The best shape of cluster for the Hubbard model on the Bernal bilayer of honeycomb lattices at n = 1

Spin-½ electrons move on an infinite two-dimensional lattice with sites A, B, C and D in each cell. Each cell's bonds, with the far end's cell offset in brackets, are of two types:
  α (in the layers): A–B, C–D, B–A(1,0), D–C(1,0), B–A(0,1), D–C(0,1)
  β (between the layers): B–C
Coordination numbers are 3 for A and D, and 4 for B and C.

  H = −Σ_bonds t T_ij + Σ_sites (U/2) q_i²,

with T_ij = Σ_σ (c†_iσ c_jσ + h.c.) and q_i = n_i − 1. Here t = 1 and U = 16. There is n = 1 electron per site, and e is the ground-state energy per site.

Which of these clusters of four sites gives the highest lower bound on e? Sites are named by position, so B10 is site B of cell (1,0).
  (a) B00 C00 D00 C01
  (b) A00 B00 C00 A01
  (c) B00 C00 D00 A01

Bounds are rounded outwards (lower ones down, upper ones up). Gaps come from the printed numbers.

Averaging a ground state over the lattice's symmetries keeps its energy and gives equivalent terms equal means. The equivalent sites are A ~ D and B ~ C. So if a cluster operator h has the same total coefficient, for each type of term, as one cell of H, then 4e = ⟨h⟩, which is at least the lowest level λ of h over all sectors of particle number and Sᶻ. Particle–hole symmetry makes a chemical potential unnecessary. A cluster's means refer to the lowest state of h, or to a mixture if there are several. A cell has six α bonds and one β bond, so with the sites numbered as listed, equal weights are:
cluster | bonds | shape | weight of a bond (α, β) | of a site (A, B)
(a) | α 23 34, β 12 | path | 3, 1 | 2, 2/3
(b) | α 12 24, β 23 | star | 3, 1 | 1, 1
(c) | α 14 23, β 12 | path | 3, 1 | 1, 1

Upper bounds come from trial states. Uncorrelated sites, filled at random so as to minimize just the on-site terms, have energy 0. A Hartree–Fock state (local spins up to 0.49, hardly any net spin) gives e ≤ −0.2165. Separate strips holding 6/7 of the bonds, in matrix-product states of bond dimension 120, give e ≤ −0.2219. A gap is the distance from a lower bound to −0.2219, relative to the energy 0.2219 gained over the uncorrelated sites.

N lists the particle numbers in one optimal mixture, with uncertified probabilities.
cluster | equal weights | optimized weights | gap | N | seconds
(a) | −0.6738 | −0.5965 | 169% | 3 (0.015), 4 (0.970), 5 (0.015) | <0.1
(b) | −0.7692 | −0.5625 | 153% | 3 (0.04), 4 (0.92), 5 (0.04) | <0.1
(c) | −1.0163 | −1.0163 | 358% | 4 | <0.1

Cluster (b) is best after optimization, while with equal weights (a) is best. Reweighting helps (b) most, by 0.2067.

The weights of (a) round to
  h = −3.61 T_23 − 2.39 T_34 − T_12 + 16 q_3² − 0.14 q_1² + 14.08 q_2² + 2.06 q_4².
With 0, 1, 2, … electrons the lowest levels are about 32.00, 12.99, −0.22, −2.388, −2.386, −2.388, −0.22, 12.99, 32.00. The proved minimum gives e ≥ −2.3879/4 ≥ −0.5970. A separate certificate, not shown, has less rounded coefficients, and its own minimum over all particle numbers gives −0.5965.

For (b), h is the sum over rows of the coefficient times the average of the operators.
operators | equal share | mean at equal shares (uncertified) | optimized coefficient, rounded
q_i² on B and C, total 16:
  q_2² | 1/2 | 0.14 | 16.03
  q_3² | 1/2 | 0.01 | −0.03
The terms that leave no choice add −6(T_12 + T_24)/2 − T_23 + 16(q_1² + q_4²)/2.
The levels are about 32.00, 14.10, 4.39, −2.251, −2.250, −2.251, 4.39, 14.10, 32.00. The proved minimum gives e ≥ −2.2506/4 ≥ −0.5627. A separate certificate with less rounded coefficients gives −0.5625. Equal weights let ⟨q_2²⟩ exceed ⟨q_3²⟩ by 0.13, and the optimum brings both to about 0.08.

The gap 0.3406 of (b) splits among the terms of H by the difference of their uncertified means:
term | coefficient per site | mean in the bound | in the best trial state | part of the gap
T_ij on α bonds | −1.5 | 0.6820 | 0.2443 | 0.657
T_ij on β bonds | −0.25 | 0.2174 | 0.2760 | −0.015
q_i² on A and D | 4 | 0.0449 | 0.0226 | −0.089
q_i² on B and C | 4 | 0.0839 | 0.0308 | −0.212

Two shapes can share H, each adding its own λ. Pairing (b) with (a) gives −0.5102, and pairing it with (c) gains nothing at this precision.

Result: −0.5102 ≤ e ≤ −0.2219, a gap of 130%. The lower bound comes from pairing (b) with (a), by a separate certificate that is not shown. The best mean-field energy found, −0.2165, is too high by 0.0054 to 0.2937.

With U set to zero, the optimized bounds become (a) −2.4749, (b) −2.1795 and (c) −3.0414, so the lead is unchanged.